Tsirelson's bound for a Bell operator with 5 + 4 observables

Hermitian operators Aᵢ on one system and Bⱼ on another all square to 1. Let E₀ be the least mean of H over all such operators and all states. Does the bound for numbers ±1 still hold?
  (a) H = A₁(B₁ + B₂) + A₂(B₁ + B₂) + A₃(B₁ + B₂ − B₃ + B₄) + A₄(B₁ + B₂ − B₄) + A₅(B₂ − B₃)
  (b) H = A₁(B₁ + B₂) + A₂(B₁ − B₂) + A₃(B₁ + B₂ + 2B₃ + B₄) + A₄(B₁ + B₂ − B₄) + A₅(B₂ − B₃)
  (c) H = A₁(B₁ + B₂) + A₂(2B₁ − 2B₂) + A₃(B₁ − B₂ − B₃ − B₄) + A₄(B₁ − B₂ + 2B₄) + A₅(B₂ − B₃)
  (d) H = A₁(B₁ + B₂) + A₂(B₁ + B₂) + A₃(B₁ − B₂ + B₃ + B₄) + A₄(B₁ + B₂ − B₄) + A₅(2B₂ + 2B₃)

Bounds are rounded outwards (lower ones down, upper ones up). Percentages come from the rounded numbers as printed.

(a) Write H = Σ AᵢCᵢ. With numbers ±1, the best A's give −Σ|Cᵢ|, and B₁ = 1 loses nothing. The signs of the B's give Σ|Cᵢ| = 7 for ++++, 7 for +++−, 11 for ++−+, 11 for ++−−, 3 for +−++, 5 for +−+−, 3 for +−−+, 1 for +−−−. So classically H ≥ −11.

For operators, with braces for anticommutators,
  C₁² = 2 + {B₁, B₂}
  C₂² = 2 + {B₁, B₂}
  C₃² = 4 + {B₁, B₂} − {B₁, B₃} + {B₁, B₄} − {B₂, B₃} + {B₂, B₄} − {B₃, B₄}
  C₄² = 3 + {B₁, B₂} − {B₁, B₄} − {B₂, B₄}
  C₅² = 2 − {B₂, B₃}
Weights are chosen roughly in proportion to 1/√⟨Cᵢ²⟩ at a numerical minimum of ⟨H⟩. The anticommutators cancel or fit into squares: W = 3C₁² + 3C₂² + 2C₃² + 3C₄² + 3C₅² = 35 + 11{B₁, B₂} − 2{B₁, B₃} − {B₁, B₄} − 5{B₂, B₃} − {B₂, B₄} − 2{B₃, B₄} = 72 − [(B₁ + B₂ + 2B₃ + B₄)² + 12(B₁ − B₂)² + 3(B₂ + B₃)²] ≤ 72. As ⟨AᵢCᵢ⟩² ≤ ⟨Cᵢ²⟩, Cauchy–Schwarz gives ⟨H⟩² ≤ (1/3 + 1/3 + 1/2 + 1/3 + 1/3)·72 = 132, and E₀ ≥ −2√33 ≥ −11.4892.

In a singlet, spin components along unit vectors a and b have the mean product −a·b, so an Aᵢ along Cᵢ gives minus its length. With Pauli matrices Z and X, take B₁ = Z, B₂ = Z, B₃ = −Z, B₄ = X. Then
  C₁ = 2Z, of length 2
  C₂ = 2Z, of length 2
  C₃ = 3Z + X, of length √10
  C₄ = 2Z − X, of length √5
  C₅ = 2Z, of length 2
and ⟨H⟩ = −6 − √5 − √10 ≤ −11.3983, which breaks the classical bound.

Hence −11.4892 ≤ E₀ ≤ −11.3983, a gap of 23% of the trial state's violation of the classical bound (11.3983 − 11 = 0.3983).

(b) The signs of the B's give Σ|Cᵢ| = 8 for ++++, 8 for +++−, 6 for ++−+, 8 for ++−−, 8 for +−++, 6 for +−+−, 4 for +−−+, 6 for +−−−. So classically H ≥ −8.

For operators,
  C₁² = 2 + {B₁, B₂}
  C₂² = 2 − {B₁, B₂}
  C₃² = 7 + {B₁, B₂} + 2{B₁, B₃} + {B₁, B₄} + 2{B₂, B₃} + {B₂, B₄} + 2{B₃, B₄}
  C₄² = 3 + {B₁, B₂} − {B₁, B₄} − {B₂, B₄}
  C₅² = 2 − {B₂, B₃}
Then W = 2C₁² + 4C₂² + C₃² + 2C₄² + 2C₅² = 29 + {B₁, B₂} + 2{B₁, B₃} − {B₁, B₄} − {B₂, B₄} + 2{B₃, B₄} = 38 − [(1/2)(−B₁ + 2B₂ + B₄)² + (1/6)(3B₁ − 4B₃ + 3B₄)² + (1/3)B₃²] ≤ 38. So ⟨H⟩² ≤ (1/2 + 1/4 + 1 + 1/2 + 1/2)·38 = 209/2, and E₀ ≥ −√418/2 ≥ −10.2226.

Take B₁ = Z, B₂ = (3/5)Z + (4/5)X, B₃ = (3/5)Z − (4/5)X, B₄ = −X. Then
  C₁ = (8/5)Z + (4/5)X, of length 4√5/5
  C₂ = (2/5)Z − (4/5)X, of length 2√5/5
  C₃ = (14/5)Z − (9/5)X, of length √277/5
  C₄ = (8/5)Z + (9/5)X, of length √145/5
  C₅ = (8/5)X, of length 8/5
and ⟨H⟩ ≤ −10.0202, which breaks the classical bound.

Hence −10.2226 ≤ E₀ ≤ −10.0202, a gap of 10% of the trial state's violation of the classical bound (10.0202 − 8 = 2.0202).

(c) The signs of the B's give Σ|Cᵢ| = 6 for ++++, 4 for +++−, 6 for ++−+, 8 for ++−−, 10 for +−++, 8 for +−+−, 10 for +−−+, 8 for +−−−. So classically H ≥ −10.

For operators,
  C₁² = 2 + {B₁, B₂}
  C₂² = 8 − 4{B₁, B₂}
  C₃² = 4 − {B₁, B₂} − {B₁, B₃} − {B₁, B₄} + {B₂, B₃} + {B₂, B₄} + {B₃, B₄}
  C₄² = 6 − {B₁, B₂} + 2{B₁, B₄} − 2{B₂, B₄}
  C₅² = 2 − {B₂, B₃}
Then W = 6C₁² + C₂² + 2C₃² + C₄² + 3C₅² = 40 − {B₁, B₂} − 2{B₁, B₃} − {B₂, B₃} + 2{B₃, B₄} = 49 − [2(−B₃ + B₄)² + (B₁ + B₂ + B₃)² + (B₁ + B₃)²] ≤ 49. So ⟨H⟩² ≤ (1/6 + 1 + 1/2 + 1 + 1/3)·49 = 147, and E₀ ≥ −7√3 ≥ −12.1244.

Take B₁ = Z, B₂ = −(3/5)Z − (4/5)X, B₃ = −(3/5)Z + (4/5)X, B₄ = X. Then
  C₁ = (2/5)Z − (4/5)X, of length 2√5/5
  C₂ = (16/5)Z + (8/5)X, of length 8√5/5
  C₃ = (11/5)Z − X, of length √146/5
  C₄ = (8/5)Z + (14/5)X, of length 2√65/5
  C₅ = −(8/5)X, of length 8/5
and ⟨H⟩ ≤ −11.7136, which breaks the classical bound.

Hence −12.1244 ≤ E₀ ≤ −11.7136, a gap of 24% of the trial state's violation of the classical bound (11.7136 − 10 = 1.7136).

(d) The signs of the B's give Σ|Cᵢ| = 11 for ++++, 11 for +++−, 5 for ++−+, 9 for ++−−, 5 for +−++, 3 for +−+−, 7 for +−−+, 5 for +−−−. So classically H ≥ −11.

For operators,
  C₁² = 2 + {B₁, B₂}
  C₂² = 2 + {B₁, B₂}
  C₃² = 4 − {B₁, B₂} + {B₁, B₃} + {B₁, B₄} − {B₂, B₃} − {B₂, B₄} + {B₃, B₄}
  C₄² = 3 + {B₁, B₂} − {B₁, B₄} − {B₂, B₄}
  C₅² = 8 + 4{B₂, B₃}
Then W = 6C₁² + 6C₂² + 6C₃² + 4C₄² + 3C₅² = 84 + 10{B₁, B₂} + 6{B₁, B₃} + 2{B₁, B₄} + 6{B₂, B₃} − 10{B₂, B₄} + 6{B₃, B₄} = 135 − [(2/3)(−B₁ + 5B₂ − 3B₃ + 3B₄)² + (2/15)(−10B₁ + 5B₂ + 6B₃)² + (1/5)B₃²] ≤ 135. So ⟨H⟩² ≤ (1/6 + 1/6 + 1/6 + 1/4 + 1/3)·135 = 585/4, and E₀ ≥ −3√65/2 ≥ −12.0934.

Take B₁ = Z, B₂ = (12/13)Z + (5/13)X, B₃ = (12/13)Z − (5/13)X, B₄ = −(5/13)Z − (12/13)X. Then
  C₁ = (25/13)Z + (5/13)X, of length 5√26/13
  C₂ = (25/13)Z + (5/13)X, of length 5√26/13
  C₃ = (8/13)Z − (22/13)X, of length 2√137/13
  C₄ = (30/13)Z + (17/13)X, of length √1189/13
  C₅ = (48/13)Z, of length 48/13
and ⟨H⟩ ≤ −12.0678, which breaks the classical bound.

Hence −12.0934 ≤ E₀ ≤ −12.0678, a gap of 2.4% of the trial state's violation of the classical bound (12.0678 − 11 = 1.0678).